A Landau-level droplet of seven bosons at L = 15 with contact repulsion: bounds from smaller clusters

Seven bosons in the plane are restricted to one Landau level, with orbitals of angular momentum 0, 1, 2, … and total angular momentum L = 15, which leaves 131 states. A pair of relative angular momentum m (even) has the energy V_m = 1 at m = 0 and 0 beyond. Bound the least interaction energy E.

Bounds are rounded outwards (lower ones down, upper ones up), the certificate's constant down, and the first term of each S(x) up. Gaps come from the printed numbers.

The energy is Σ V_m n_m, where n_m ≥ 0 is the mean number of pairs with that m, so conditions on the n_m bound it from below. The m of the 21 pairs sum to 7/2 times the part of L that isn't in the centre of mass, so Σ m n_m ≤ 7·15/2 = 52.5, a mean m ≤ 5/2. That allows n₂ = 21, so it gives only E ≥ 0.

The guiding-centre structure factor at wave number √x is a mean square. Averaged over directions, that says S(x) = 3.5 exp(x/2) + Σ n_m L_m(x) ≥ 0, with Laguerre's L_m. With the first term rounded up, that optimum has S(1.5) ≈ 7.41 + 21·(−0.875) ≈ −11.0. Imposing it at 19 points up to x = 5 gives 2.99, at n₀ ≈ 2.99, n₂ ≈ 13.89, n₆ ≈ 4.09 and n₈ ≈ 0.0212 (rounded afterwards). The rounded certificate is V_m ≥ 0.5218 − 0.0925 m + 0.415 L_m(1.2) + 0.0625 L_m(1.5) for m = 0, 2, …, 14, so E ≥ 21·0.5218 − 0.0925·52.5 − 0.415·6.38 − 0.0625·7.41 ≥ 2.99.

Clusters give another bound. Let e_k(M) be the least energy of k particles with angular momentum M. Any k of the seven have the same energy per pair as the whole, and a mean internal M ≤ 15(k − 1)/6, so the lower convex hull of e_k over all M ≤ 15 bounds that energy. Only M near the mean are listed, but the hull also takes in the others, bounded by diagonalization or by the hull for k − 1.
k = 3, mean M ≤ 5: for M = 0 to 10, e₃ ≥ 3, 3, 1.5, 0.75, 0.75, 0.75, 0, 0, 0, 0, 0. The one internal state at M = 3 has (3 V₀ + 9 V₂)/4. The hull rests on M = 3 and 6, so E ≥ (21/3)·[(1/3)·0.75 + (2/3)·0] ≥ 1.75.
k = 4, mean M ≤ 15/2: for M = 3 to 12, e₄ ≥ 3, 2, 1.9999, 1.3818, 1.3749, 0.6635, 0.6635, 0.6635, 0.6635, 0. The hull rests on M = 4 and 8, so E ≥ (21/6)·[(1/8)·2 + (7/8)·0.6635] ≥ 2.90.
k = 5, mean M ≤ 10: for M = 5 to 15, e₅ ≥ 3.75, 3.7499, 3.547, 2.3764, 2.2579, 1.8005, 1.8005, 1.2296, 1.2296, 1.2296, 0.6294. The hull rests on M = 10, so E ≥ (21/10)·1.8005 ≥ 3.78.
k = 6, mean M ≤ 25/2: for M = 8 to 15, e₆ ≥ 5.2123, 4.5863, 3.87, 3.8344, 3.1281, 3.1281, 2.6938, 2.1429. The hull rests on M = 12 and 15, so E ≥ (21/15)·[(5/6)·3.1281 + (1/6)·2.1429] ≥ 4.14.

From above, the best single configuration, in the orbitals 0² 3⁵ (exponents are occupations), has n₀, n₂, …, n₁₄ ≈ 6.63, 9.38, 1.88, 3.13, 0, 0, 0, 0 and, from all its unrounded n_m, E ≤ 6.63. Diagonalization gives 4.45, 11.11, 2.04, 2.60, 0.73, 0.06, 0.002, 1×10⁻⁷ and E ≤ 4.45.
bound | largest matrix | E ≥ | gap/4.45 | time
pairs | 1 | 0.00 | 100% | –
pairs and S(x) | 1 | 2.99 | 33% | 2 ms
k = 3 | 14 | 1.75 | 61% | 10 ms
k = 4 | 34 | 2.90 | 35% | 10 ms
k = 5 | 84 | 3.78 | 15% | 20 ms
k = 6 | 110 | 4.14 | 7.0% | 20 ms

For L = 12 to 17, the best of these methods, rerun at each L, put E in [5.41, 5.76], [4.98, 5.76], [4.55, 4.92], [4.14, 4.45], [3.76, 4.45], [3.38, 3.99]. So it falls strictly on reaching L = 14 and 15, where the lowest state can't be a centre-of-mass excitation.